Carrying a lower bound's operators from one geometry to the next: 5 electrons in 5 orbitals of the methyleneamidogen radical with its C–N bond stretched to 2.15 Å

The methyleneamidogen radical (CH₂N, SMILES C=[N]), with its C–N bond stretched from 1.21 to 2.15 Å. It lies in the yz plane. We keep 5 electrons in 5 localized ROHF/6-31G orbitals of the doublet, and freeze the other 10. Filled in the mean field: 1 = σ(C–N), 2 = px(N). Half filled: 3 = py(N). Empty: 4 = px(C), 5 = σ*(C–N).

Let a_p and b_p remove an up and a down electron from orbital p, and E_pq = a_p†a_q + b_p†b_q. Then H = Σ h_pq E_pq + ½ Σ (pq|rs) (E_pq E_rs − δ_qr E_ps) is defined by these rounded integrals, with h_pq = h_qp and (pq|rs) = (qp|rs) = (rs|pq). Any others are set to zero. That can drop small repulsion integrals. With that and the rounding, this H is only a model of the active space. Energies are in millihartree.
h11 = −2097, h22 = −2221, h33 = −2265, h44 = −1621, h55 = −2226, h15 = 207, h24 = 108
(11|11) = 606, (11|22) = 331, (11|33) = 327, (11|44) = 506, (11|55) = 407, (22|22) = 632, (22|33) = 594, (22|44) = 258, (22|55) = 578, (33|33) = 690, (33|44) = 246, (33|55) = 602, (44|44) = 588, (44|55) = 311, (55|55) = 662
(12|12) = 9, (13|13) = 6, (14|14) = 60, (15|15) = 89, (23|23) = 33, (24|24) = 27, (25|25) = 30, (34|34) = 2, (35|35) = 33, (45|45) = 11
(11|15) = 92, (11|24) = 30, (22|15) = −102, (22|24) = −81, (33|15) = −112, (33|24) = −76, (44|15) = 102, (44|24) = 54, (55|15) = −98, (55|24) = −61
(12|14) = 14, (12|25) = −11, (12|45) = 7, (13|35) = −12, (14|25) = 3, (14|45) = 23, (15|24) = 39, (23|34) = −7, (25|45) = −5

E₀ is the lowest energy of this finite-basis H for 5 electrons with total spin 1/2. ⟨H⟩ is linear in the moments γ_pq = ⟨E_pq⟩ and Γ(pq|rs) = ⟨E_pq E_rs⟩ − δ_qr γ_ps, the spin-free one- and two-electron reduced density matrices (RDMs). As H is real, we can take the state to be real, with γ_pq = γ_qp and Γ(pq|rs) = Γ(rs|pq) = Γ(qp|sr). Minimizing ⟨H⟩ over all values of the moments that meet a chosen set of necessary conditions is a semidefinite program, and gives a lower bound (the variational 2-RDM method, or bootstrap).

Our operators are the excitations E_pq, the triplet excitations M_pq = √6 b_p†a_q, the singlet pairs S_pq = b_q a_p + b_p a_q, the triplet pairs T_pq = √6 a_q a_p, the hole pairs S† and T†, and c_p = √2 a_p and c†. The square roots only clear fractions. Averaging a state over all directions of its spin leaves γ and Γ unchanged, so we always do so, for trial states too. Then γ and Γ determine the averages of our operators' products, through ⟨a_p†a_q⟩ = γ_pq/2, ⟨a_p†b_r†b_s a_q⟩ = [2Γ(pq|rs) + Γ(ps|rq)]/6 and ⟨a_p†a_r†a_s a_q⟩ = [Γ(pq|rs) − Γ(ps|rq)]/6, and the same with a and b exchanged.

The N-representability conditions that we impose are:
- Sum rules, two for the number of electrons and one for the total spin: Σ γ_pp = 5, Σ_r Γ(pq|rr) = 4γ_pq and Σ Γ(pq|qp) = −4.
- The square O†O has ⟨O†O⟩ ≥ 0 for every real combination O of the operators in a chosen basis, so that their moment matrix ⟨A†B⟩ is positive semidefinite. It has a block for each type of operator, and the constant 1 counts as type E. Complete blocks give the P (S, T), Q (S†, T†) and G (E, M) conditions.

For a cubic operator O, the three-body terms cancel in the anticommutator {O†, O} = O†O + OO†, which we take as its square. So ⟨{O†, O}⟩ ≥ 0 is one more condition on the same moments (Erdahl). Cubic operators in the basis get blocks of their own, with entries ⟨{A†, B}⟩. The blocks Ec and Ma hold the products E_pq c_r (spin 1/2) and M_pq a_r (spin 3/2), and if complete they give the T2 condition. Sc and Ta hold S_pq c_r (spin 1/2) and T_pq a_r (spin 3/2), and give T1. Not all are independent, as S_pq c_r + S_qr c_p + S_rp c_q = 0.

This H is small enough to diagonalize, so we do that first. To make a trial state, we take the main kets of the exact lowest state, and optimize and round their amplitudes. This trial state, which we don't normalize, gives an upper bound. In its kets, pq creates the singlet pair a_p†b_q† + a_q†b_p†, pp creates a_p†b_p†, and a lone p creates a_p†.
ψ = 100|11 24 3⟩ − 88|15 24 3⟩ + 81|11 22 3⟩ + 49|11 23 4⟩ − 32|15 22 3⟩ − 32|15 23 4⟩ − 30|14 25 3⟩ − 20|11 44 3⟩ − 18|24 35 1⟩ + 15|34 55 2⟩ − 13|22 35 1⟩ + 12|15 44 3⟩ − 10|22 55 3⟩ + 7|23 55 4⟩ + 7|44 55 3⟩ − 6|11 55 3⟩ + 5|35 44 1⟩ − 4|14 23 5⟩ − 4|22 44 3⟩
Its energy is U ≈ −6681.223. The orbitals hold 1.54, 1.19, 1.00, 0.81 and 0.47 electrons, each rounded separately. By the gap we mean U minus the lower bound, and by a gain or loss a rise or fall of the lower bound. We also use E₀ to judge our progress and decide when to stop.

We start with every linear and quadratic operator in the basis. The bound is then −6696.23.

At each step we look for single operators or small groups that would rule out the current minimizer, and shortlist them, mainly by cheap estimates that use ψ. We try each candidate by solving again, and keep the one that raises the bound most per operator. Those that we show or work through are picked afterwards: the winner, and a sample that favours large gains and violations. Choices are made before rounding, and ties or very near ties are broken arbitrarily. Gains, losses and computed bounds follow from the rounded gaps, so a very small gain or loss shows as zero. Moments, matrix entries, weights and other diagnostics are each rounded from unrounded values, so they can disagree in the last digits, or show as zero when small. Numbers are computed in floating point unless they are called proved. Proved bounds are rounded outwards, and the windows between them come from the printed numbers. By the minimizer we mean the optimal moments, taken near their analytic centre if they aren't unique.

The dual solution is a certificate: it writes ⟨H⟩ as the bound plus nonnegative terms, such as weighted squares. A term's slack is its value in ψ, so the slacks add up to the gap and show where the bound, or ψ, falls short. In a tight certificate, an operator's square can therefore have a large weight only if the operator nearly annihilates ψ. A certificate's split into squares isn't unique, so squares that we quote in different places can come from different splits. If a square averages to −v at the minimizer, forcing it up to zero should raise the bound by about kv²/2, where k is its stiffness. A new operator often gains more than that, since it allows other squares too. One extra solve gives the stiffness of every square: 1/k = gᵀ(∇²Φ)⁻¹g, where g is the gradient of that average with respect to the independent moments, and Φ = −μ Σ log det is the interior-point solver's barrier, summed over the blocks and scalar inequalities, at the central path's point with μ = gap/200.

Step 1. The gap is 15.01. We try 23 candidates, and show 9.
Terms with most slack, taking at most one from each block: the square of M11 − 0.92 M15 − 0.67 M51 + 0.63 M24 + … with weight 4.7 has 3.3; the square of T15† + 0.21 T24† with weight 8.9 has 1.8; the square of E44 + 0.93 E11 + 0.65 E15 − 2.06 + … with weight 254 has 1.6.
(a) The minimizer has Γ(11|55) = 0.39 (0.44 in ψ) and Γ(11|33) = 1.58 (1.54 in ψ). For A = E35c1,
⟨{A†, A}⟩ = 2γ33 − Γ(11|33) + Γ(11|55) + 2Γ(35|53) = −0.067
So O = A has ⟨{O†, O}⟩ = −0.067, against 0.041 in ψ.
Adding E35c1 would give the enlarged matrix the lowest eigenvalue −0.067, whose eigenvector's square has stiffness 460, which suggests a gain of 1.0. It gains 0.67.
(b) The minimizer has Γ(11|44) = 1.06 (1.19 in ψ) and γ11 = 1.57 (1.54 in ψ). For A = T14a5,
⟨{A†, A}⟩ = 6 − 3γ11 − 3γ44 − 3γ55 + Γ(11|44) + Γ(11|55) − Γ(14|41) − Γ(15|51) + Γ(44|55) − Γ(45|54) = −0.09
So O = A has ⟨{O†, O}⟩ = −0.090, against 0.063 in ψ.
Adding T14a5 would give eigenvalue −0.089 and stiffness 97, so we expect 0.38. It gains 0.54.
Gains from other candidates: E21c5, E25c1 and E45c5 → 0.72; M11a4 and M54a5 → 0.67; M21a5 → 0.04; S13c5 and S15c3 → 1.18; S15c3 and S35c1 → 1.18; S33c5 → 0.02; S35c1 → 0.66.
We keep E35c1, which takes two electrons from σ(C–N) and σ*(C–N) and puts one into py(N).

In tables, O combines the new operators, and perhaps some already in the basis, so that its square has a negative average at the minimizer.

Steps 2 and 3, showing only what we keep:
step | gap | add | O | ⟨{O†, O}⟩ | in ψ | gain
2 | 14.34 | M11a5, M22a5, M24a5, M31a3, M44a5 | M11a5 − 0.3 M44a5 + 0.2 M22a5 + 0.2 M24a5 + 0.2 M31a3 | −0.27 | 0.14 | 3.58
3 | 10.76 | E31c5 | E35c1 − 0.4 E31c5 | −0.18 | 0.082 | 1.13

Step 4. The gap is 9.63. We try 49 candidates, and show 7.
Terms with most slack: the square of M11a5 + 0.34 M24a5 − 0.33 M44a5 + 0.22 M31a3 + … with weight 21 has 2.8; the square of E41 + 0.96 E45 + 0.88 E25 + 0.64 E21 + … with weight 11 has 1.7; the square of M15 − 0.33 M42 − 0.17 M24 − 0.13 M22 + … with weight 4.3 has 0.6.
Gains from some candidates: E13c3 → 0.05; E21c5, E25c1 and E45c5 → 0.51; E31c1 → 0.18; M12a4 → 0.11; M41a5 → 0.17; S11c4, S12c5 and S25c1 → 0.25; T14a5 → 0.20.
A larger group can help where its members can't. So when progress is slow, we may also add many of a block's operators at once, and repeatedly drop those that the certificate needs least. Of the groups along the way that are small enough for one step (never over 14) and keep over 15% of the gain that the pruning starts with, we take the one that gains most per operator. Blocks that are hardly violated or lack fewer than four operators are left out. A dash means that the operators added gain too little to be worth pruning, or that pruning left no such group. In block Ec the pruning starts from only 64 of the missing operators.
block | lowest eigenvalue if complete | missing operators | gain from all | group left by pruning | its gain | per operator
Ec | −0.14 | 123 | 6.74 | E11c2, E11c4, E12c1, E12c5, E22c4, E33c4, E42c2, E42c4, E44c4, E51c4, E52c1, E52c5, E54c1, E55c2 | 1.21 | 0.086
Ma | −0.23 | 45 | 2.44 | M11a3, M13a5, M22a3, M23a4, M42a3, M43a4, M51a3, M53a5 | 1.89 | 0.24
Sc | −0.20 | 50 | 5.20 | S12c4, S22c1, S22c5, S33c2, S33c5 | 0.85 | 0.17
Ta | −0.12 | 10 | 0.21 | – | – | –
We keep M11a3, M13a5, M22a3, M23a4, M42a3, M43a4, M51a3 and M53a5.

With 15 operators added, the gap is 7.74. We stop here, because the gap is small enough. Complete blocks would leave 2.525. We try removing each cubic operator in turn, but drop none.

The sum-of-squares certificate for the conditions that we chose, rounded to rational numbers and verified in exact arithmetic, proves E₀ ≥ −6688.97. These are some of its main squares:
weight | operator | slack
260 | E44 + 0.95 E11 + 0.65 E15 − 2.18 + … | 0.8
16 | M11a5 − 0.24 M44a5 + 0.23 M24a5 + 0.22 M31a3 + … | 1.9
11 | M11a3 − 0.72 M43a4 + 0.62 M22a3 − 0.6 M53a5 + … | 0.5
6.5 | M53a5 + 0.81 M43a4 + 0.61 M42a3 − 0.59 M23a4 + … | 0.5
To see why M43a4 and M22a3 go together, note that M43a4|15 24 3⟩ = M22a3|15 24 3⟩ and M43a4|15 23 4⟩ = −M22a3|15 24 3⟩. In ψ, |15 24 3⟩ and |15 23 4⟩ have amplitudes −88 and −32, so they cancel in M43a4 − 0.64 M22a3. Its square averages to 0.36 in ψ, against 1.0 for M43a4 alone.
Note that M42a3|11 22 3⟩ = −M43a4|11 24 3⟩. These kets have amplitudes 81 and 100 in ψ, so they cancel in M42a3 + 0.81 M43a4. Its square averages to 0.46 in ψ, against 0.80 for M42a3 alone.

With the trial state, we have proved −6688.97 ≤ E₀ ≤ −6681.22, a window of 7.75. Our earlier diagonalization gave E₀ ≈ −6681.27, so the lower bound is off by 7.70 and the upper by 0.05.

The next geometry: 5 electrons in 5 orbitals of the methyleneamidogen radical with its C–N bond stretched to 2.60 Å. The orbitals are now 1 = sp(C), 2 = px(N), 3 = py(N), 4 = px(C), 5 = pz(N). We number each geometry's orbitals to match the last as well as we can, by their names, integrals and mean-field density, and carry each operator over by those numbers. H now has these integrals:
h11 = −1836, h22 = −2161, h33 = −2185, h44 = −1487, h55 = −2202, h15 = 128, h24 = 34
(11|11) = 626, (11|22) = 252, (11|33) = 252, (11|44) = 525, (11|55) = 294, (22|22) = 671, (22|33) = 616, (22|44) = 198, (22|55) = 616, (33|33) = 698, (33|44) = 196, (33|55) = 628, (44|44) = 607, (44|55) = 227, (55|55) = 701
(12|12) = 2, (13|13) = 2, (14|14) = 65, (15|15) = 36, (23|23) = 34, (24|24) = 3, (25|25) = 34, (35|35) = 35, (45|45) = 4
(11|15) = 78, (11|24) = 13, (22|15) = −71, (22|24) = −30, (33|15) = −73, (33|24) = −27, (44|15) = 75, (44|24) = 18, (55|15) = −78, (55|24) = −25
(12|14) = 5, (12|25) = −7, (13|35) = −7, (14|45) = 14, (15|24) = 8, (23|34) = −2, (25|45) = −2

As before, we first diagonalize H and make a trial state:
ψ = 200|15 24 3⟩ − 107|11 24 3⟩ + 68|15 23 4⟩ + 65|14 25 3⟩ + 60|24 35 1⟩ − 53|11 23 4⟩ − 30|11 22 3⟩ + 25|15 22 3⟩ − 20|34 55 2⟩ + 12|22 35 1⟩ − 10|23 55 4⟩ + 5|11 44 3⟩ − 4|15 44 3⟩ + 4|22 55 3⟩ + 3|13 44 5⟩
Its energy is U ≈ −6308.755. The orbitals hold 1.17, 1.02, 1.00, 0.98 and 0.83 electrons.

With the same 15 cubic operators, the bound is −6313.11 and the gap is 4.35. This is what removing some of them would lose, for the last H and for this one:
operator | loss before | loss now
M13a5 | 1.54 | 0.25
M22a3 | 1.18 | 0.36
M23a4 | 1.43 | 0.08
M31a3 | 1.09 | 0.20
M43a4 | 1.49 | 0.29
M44a5 | 0.62 | 0.17

Step 1. The gap is 4.35. We try 34 candidates, and show 10.
Slack in each block or other part of the certificate, leaving out any that rounds to zero: E 0.65, S 0.36, S† 0.35, Ec 0.18, Ma 2.81.
Terms with most slack: the square of M13a5 + 0.91 M42a3 + 0.86 M53a5 − 0.73 M51a3 + … with weight 1.4 has 1.0; the square of E52 − 0.48 E12 − 0.43 E14 + 0.36 E25 + … with weight 15 has 0.23.
add | lowest eigenvector of the enlarged matrix | eigenvalue −v | eigenvector's square in ψ | k | kv²/2 | gain
E21c5, E25c1 | E25c1 − 0.2 E21c5 | −0.080 | 0.046 | 81 | 0.26 | 0.36
E31c1 | 0.9 E35c1 − 0.4 E31c1 − 0.2 E31c5 | −0.016 | 0.029 | 780 | 0.10 | 0.15
E35c5 | 0.9 E35c1 + 0.4 E35c5 − 0.3 E31c5 | −0.015 | 0.031 | 450 | 0.05 | 0.14
M21a4 | 0.8 M11a5 − 0.3 M44a5 + 0.3 M24a5 + 0.2 M21a4 + … | −0.012 | 0.27 | 250 | 0.02 | 0.04
M33a5, M41a2 | 0.9 M11a5 − 0.2 M41a2 + 0.2 M33a5 + 0.2 M31a3 + … | −0.071 | 0.20 | 150 | 0.38 | 0.28
S11c2, S25c1 | S25c1 − 0.2 S11c2 | −0.061 | 0.020 | 170 | 0.32 | 0.30
S23c5 | S23c5 | −0.0053 | 0.012 | 820 | 0.01 | 0.02
S25c4, S44c1, S44c5 | 0.8 S44c1 − 0.5 S44c5 + 0.2 S25c4 | −0.16 | 0.046 | 24 | 0.31 | 0.43
S44c1, S44c5 | 0.9 S44c1 − 0.4 S44c5 | −0.14 | 0.028 | 28 | 0.27 | 0.42
S55c1 | S55c1 | −0.023 | 0 | 59 | 0.02 | 0.02
We keep S44c1 and S44c5. The new certificate has S44c5 in the square of S44c1 − 0.3 S44c5, with weight 7.0.

With 2 operators added, the gap is 3.93. We stop here, because the gap is small enough. Complete blocks would leave 0.575. We try removing each cubic operator in turn, and drop M11a5, M22a5, M24a5, M31a3 and M44a5, which add little. The gap is then 4.06.

The sum-of-squares certificate for the conditions that we chose, rounded to rational numbers and verified in exact arithmetic, proves E₀ ≥ −6312.82. These are some of its main squares:
weight | operator | slack
317 | E11 + 0.97 E44 + 0.37 E15 − 2.01 + … | 0.14
12 | E35c1 − 0.18 E31c5 | 0.39
4.2 | M11a3 − 0.68 M53a5 − 0.55 M43a4 + 0.37 M22a3 + … | 0.91
1.2 | M42a3 + 0.99 M13a5 − 0.84 M51a3 + 0.78 M53a5 + … | 0.94
Note that E44|15 24 3⟩ = |15 24 3⟩. So this ket of ψ is annihilated by E44 − 1. Its square averages to 0.020 in ψ, against 1.0 for E44 alone.

With the trial state, we have proved −6312.82 ≤ E₀ ≤ −6308.75, a window of 4.07. Our earlier diagonalization gave E₀ ≈ −6308.89, so the lower bound is off by 3.93 and the upper by 0.14.

Here is a summary, with the gap that each H has if we give it the final basis, or complete blocks:
C–N in Å | gap at first | added | dropped | kept | gap then | with the final basis | with complete blocks
2.15 | 15.01 | 15 | 0 | 15 | 7.74 | 8.91 | 2.525
2.6 | 4.35 | 2 | 5 | 12 | 4.06 | 4.06 | 0.575